Dicke model of 20 + 10 + 50 qubits with a diamagnetic term and a direct dipole coupling

Qubits with Pauli matrices X, Y, Z form groups of N = 20, 10 and 50, and Σₛ sums over group s. They couple to an untruncated mode through q = a + a† and yₛ = ΣₛXᵢ/√Nₛ. In units of a's quantum,
H = a†a + 0.5Σ₁Zᵢ + 0.75Σ₂Zᵢ + 2Σ₃Zᵢ + 0.1q² + 0.25qy₁ + 0.25qy₂ + 0.4qy₃ + 0.25y₁².
Enclose the ground energy E over all spin sectors, and ⟨q²⟩.

Bounds and percentage ranges are rounded outwards (lower ends down, upper ends up), and product states' energies are rounded up. Gaps and percentage errors come from the printed numbers.

With |A|² = A†A, a†a = |a − a†|²/4 + q²/4 − 1/2, so the commuting coordinates x = (q, y₁, y₂, y₃) have the potential xᵀKx/4, with K = [1.4, 0.5, 0.5, 0.8; 0.5, 1, 0, 0; 0.5, 0, 0, 0; 0.8, 0, 0, 0]. The qubits' splittings are Δ = 1, 1.5, 4. If each group were an oscillator (Holstein–Primakoff), the squared frequencies would be the eigenvalues of diag(1, 1, 1.5, 4)(K + diag(0, 1, 1.5, 4)), so z⁴ − 21.65z³ + 97.665z² − 151.3075z + 68.28 = 0 and z ≈ 0.774, 2.08, 2.62, 16.2. The unrounded roots estimate E as (Σ√z − 7.5)/2 − 117.5 ≈ −117.26850. A product state with ⟨X⟩ = 0, 0, 0, and each mode in its best Gaussian state, gives E ≤ −117.15839. Ritz's method on 4459 permutation-symmetric states about it gives E ≤ −117.26757, a gain of C ≈ 0.109.

From below, subtract |A|²/4 for one operator A on each mode and each qubit, as if the ground state were a Gaussian in x.
For a: A = (a − a†) + 1.095q + 0.205y₁ + 0.197y₂ + 0.158y₃. Its commutator leaves (1.095 − 1)/2 = 0.0475.
For a qubit of group 1: A = −icY + 0.982(X − y₁/√20) + (0.204q + 1.386y₁ − 0.014y₂ − 0.006y₃)/√20. Its own X has the weight 0.982 + (1.386 − 0.982)/20 = 1.0022, so c = 1/1.0022 ≈ 0.997805 makes the commutator supply 0.5Z. In the sum over the group, Σ(X − y/√N)² = N − y² and its cross terms cancel, so the group costs 20(c² + 0.982²)/4 ≤ 9.7997.
For a qubit of group 2: A = −icY + 1.228(X − y₂/√10) + (0.24q − 0.017y₁ + 1.211y₂ − 0.007y₃)/√10. Its own X has the weight 1.228 + (1.211 − 1.228)/10 = 1.2263, so c = 1.5/1.2263 ≈ 1.223192, and the cost is 10(c² + 1.228²)/4 ≤ 7.51046.
For a qubit of group 3: A = −icY + 2.001(X − y₃/√50) + (0.316q − 0.012y₁ − 0.011y₂ + 1.994y₃)/√50. Its own X has the weight 2.001 + (1.994 − 2.001)/50 = 2.00086, so c = 4/2.00086 ≈ 1.9991404, and the cost is 50(c² + 2.001²)/4 ≤ 100.00705.
Let W's rows be the linear forms in x that end each A. What is left of K is
K + diag(0, 0.982², 1.228², 2.001²) − WᵀW = [0.001903, 0.000653, −0.000023, −0.00021; 0.000653, 0.00087, −0.000526, −0.000265; −0.000023, −0.000526, 0.002337, −0.000799; −0.00021, −0.000265, −0.000799, 0.002916].
That is positive semidefinite, with the nonzero pivots 0.0019, 6.5e-4, 0.0019, 0.0024, so E ≥ 0.0475 − 9.7997 − 7.51046 − 100.00705 = −117.26971.

With more digits, and with parts of W left out:
restriction | lower bound | gap/C | time
no x in the mode's A (adiabatic) | −117.792 | 4.8 | 10 ms
W diagonal | −118.253 | 9.0 | 10 ms
no q in the qubits' A | −117.407 | 1.3 | 10 ms
no y in the mode's A | −117.306 | 0.35 | 10 ms
no restriction | −117.26773 | 0.0015 | 10 ms
The oscillator estimate is too low by 0.70% to 0.86% of C.

Re-optimized squares give H + 0.01q² ≥ −117.25783 and H − 0.01q² ≥ −117.27784. Subtracting E ≤ −117.26757 and dividing shows 0.974 ≤ ⟨q²⟩ ≤ 1.027 in the ground state, where a's vacuum has 1.

With one thing changed, and C taken afresh in each row:
change | product state's ⟨X⟩ | its energy | oscillator estimate | E | gap/C
mode–qubit couplings × 0.25 | 0, 0, 0 | −117.158392 | −117.205068 | [−117.204127, −117.204034] | 0.0020
× 0.5 | 0, 0, 0 | −117.158392 | −117.216704 | [−117.215799, −117.215700] | 0.0017
× 0.75 | 0, 0, 0 | −117.15839 | −117.23716 | [−117.23632, −117.23620] | 0.0015
× 1.5 | 0, 0, 0 | −117.15839 | −117.38852 | [−117.38757, −117.38661] | 0.0042
× 2 | 0.679, 0.829, 0.369 | −119.212 | unstable | [−119.602, −119.406] | 1.0
each N × 4 | 0, 0, 0 | −469.658392 | −469.768501 | [−469.768316, −469.768267] | 4.5e-4
each N × 20 | 0, 0, 0 | −2349.658392 | −2349.768501 | [−2349.768507, −2349.768451] | 5.1e-4